Sturmian bounds for He₈H₇²²⁺ as a centred cube with a larger concentric octahedron

Nucleus 1 (charge 1) is at the origin; nuclei 2–9 (charge 2) are 0.8 from the origin along (±1,±1,±1); nuclei 10–15 (charge 1) are 1.2 from the origin along ±x, ±y and ±z. They are held fixed. An electron in ℝ³, at distances r₁, …, r₁₅ from them, has H = −½Δ − 1/r₁ − 2/r₂ − … − 2/r₉ − 1/r₁₀ − … − 1/r₁₅ in atomic units. We enclose its ground energy E.

Bounds are rounded outwards (lower ones down, upper ones up), and the ratios Mv/v up for E's lower bound and down for its upper one. Gaps and percentages of −E come from the printed bounds.

The point group Oh makes the sites within {2–9} and {10–15} equivalent. The table gives the distances Rᵢⱼ, the potential of the other charges Zⱼ, and ⟨H⟩ (rounded up) in each nucleus's own 1s orbital. Distances, overlaps and matrices are shown rounded, but used unrounded.
site | to 1 | to 2–9 | to 10–15 | Σ Zⱼ/Rᵢⱼ | 1s energy
1 | – | 0.8 (×8) | 1.2 (×6) | 25.0 | −17.2
2 | 0.8 | 0.924 (×3), 1.31 (×3), 1.6 | 0.986 (×3), 1.79 (×3) | 18.3 | −19.4
10 | 1.2 | 0.986 (×4), 1.79 (×4) | 1.70 (×4), 2.4 | 16.2 | −13.7
Site 2 gives E ≤ −19.4, and merging all 23 units of charge gives E ≥ −264.5.

In the inner product of −½Δ + k²/2, k/rᵢ = Σₙ Pᵢₙ/n, where Pᵢₙ projects on the n² Sturmians of shell n about site i (hydrogen orbitals, all with exponent k). So H ≥ −k²/2 exactly when K = Σ ZᵢPᵢₙ/n is at most k (Birman–Schwinger). Past shell N, replacing 1/n by 1/(N+1) raises K and gives a lower bound on E, while replacing it by 0 gives an upper bound. As Σₙ Pᵢₙ = 1, either leaves a finite matrix.

For N = 1, K ≤ 11.5 + ½Σ ZᵢPᵢ₁, and that sum's nonzero eigenvalues are those of Mᵢⱼ = S(Rᵢⱼ)Zⱼ, with the overlap S(R) = (1+kR)e^(−kR). For a positive v, the top one lies between the least and greatest (Mv)ᵢ/vᵢ (Collatz–Wielandt). At k = 12.7, S(0.8) = 0.00043 and the rest are under 0.0005. With v = 1 the greatest ratio is 2.002. So K ≤ 11.5 + 2.002/2 ≤ 12.7, and E ≥ −80.645.
For the upper bound, K ≥ Σ ZᵢPᵢ₁. At k = 3.6, S(0.8) = 0.218, S(0.924) = 0.156, S(0.986) = 0.131, S(1.2) = 0.071, S(1.31) = 0.052, S(1.6) = 0.021, S(1.70) = 0.016, S(1.79) = 0.012 and S(2.4) = 0.0017. Here are M, with its columns summed over equivalent sites, and a v:
M | 1 | 2–9 | 10–15 | v | Mv/v
1 | 1 | 3.485 | 0.425 | 4 | 3.719
2 | 0.218 | 3.286 | 0.429 | 3 | 3.719
10 | 0.071 | 1.143 | 1.065 | 1 | 4.776
So K reaches 3.719 ≥ 3.6, and E ≤ −6.48.

More shells, with k tuned, give these bounds in interval arithmetic. Only functions invariant under Oh are needed, as the ground state is positive.
N | functions | tail 23/(N+1) | lower | upper | gap/(−E) | time
1 | 3 | 23/2 | −78.2 | −6.7 | 299% | 30 ms
2 | 8 | 23/3 | −40.7 | −11.4 | 122% | 20 ms
3 | 15 | 23/4 | −27.8 | −16.0 | 49% | 20 ms
4 | 25 | 23/5 | −24.8 | −19.9 | 20% | 30 ms
6 | 59 | 23/7 | −24.04 | −23.47 | 2.4% | 30 ms
8 | 114 | 23/9 | −23.976 | −23.903 | 0.30% | 50 ms
12 | 306 | 23/13 | −23.957 | −23.936 | 0.088% | 0.1 s
16 | 643 | 23/17 | −23.9525 | −23.9448 | 0.032% | 0.7 s
20 | 1164 | 23/21 | −23.9512 | −23.9471 | 0.017% | 2.3 s
From N = 12 to 20 the gap falls like N^−3.2. The upper bound passes site 2's −19.4 by N = 4. An uncertified Ritz calculation in 522 Gaussians gives −23.9486.

A cut only misprices the weight beyond it. Here, uncertified, are the N = 20 trial state's weights ⟨Pᵢₙ⟩ in percent, the Gaussians' ⟨1/rᵢ⟩ = −∂E/∂Zᵢ, and the same derivative of the N = 2 lower bound.
site | n=1 | 2 | 3 | 4 | 5 | 6 | 7 | n>7 | ⟨1/rᵢ⟩ | at N=2
1 | 25.1 | 41.3 | 26.0 | 6.3 | 0.6 | 0.1 | 0.3 | 0.3 | 2.18 | 2.99
2 | 4.0 | 12.6 | 26.1 | 31.4 | 19.1 | 5.2 | 0.7 | 0.9 | 1.23 | 3.72
10 | 0.2 | 1.9 | 9.0 | 22.3 | 30.1 | 22.5 | 10.1 | 3.9 | 0.829 | 2.97
So ⟨−½Δ⟩ ≈ −23.95 + 2.18 + 16×1.23 + 6×0.829 ≈ 2.9. Cutting only some sites from 16 shells to 2 drops the lower bound from −23.96 to −30.33 for {2–9} (27% of −E), −27.29 for {10–15} (14%) and −23.99 for {1} (0.13%).

Changing the charge of {1}, at N = 16:
charge | E
0.25 | [−22.4115, −22.4028]
0.5 | [−22.9059, −22.8976]
0.75 | [−23.4189, −23.4110]
1 | [−23.9525, −23.9448]
1.25 | [−24.5091, −24.5013]
1.5 | [−25.0911, −25.0829]
E is concave in it, with slope −⟨1/r₁⟩. So the chords from 1 to 0.75 and 1.25 prove 2.1 ≤ ⟨1/r₁⟩ ≤ 2.26.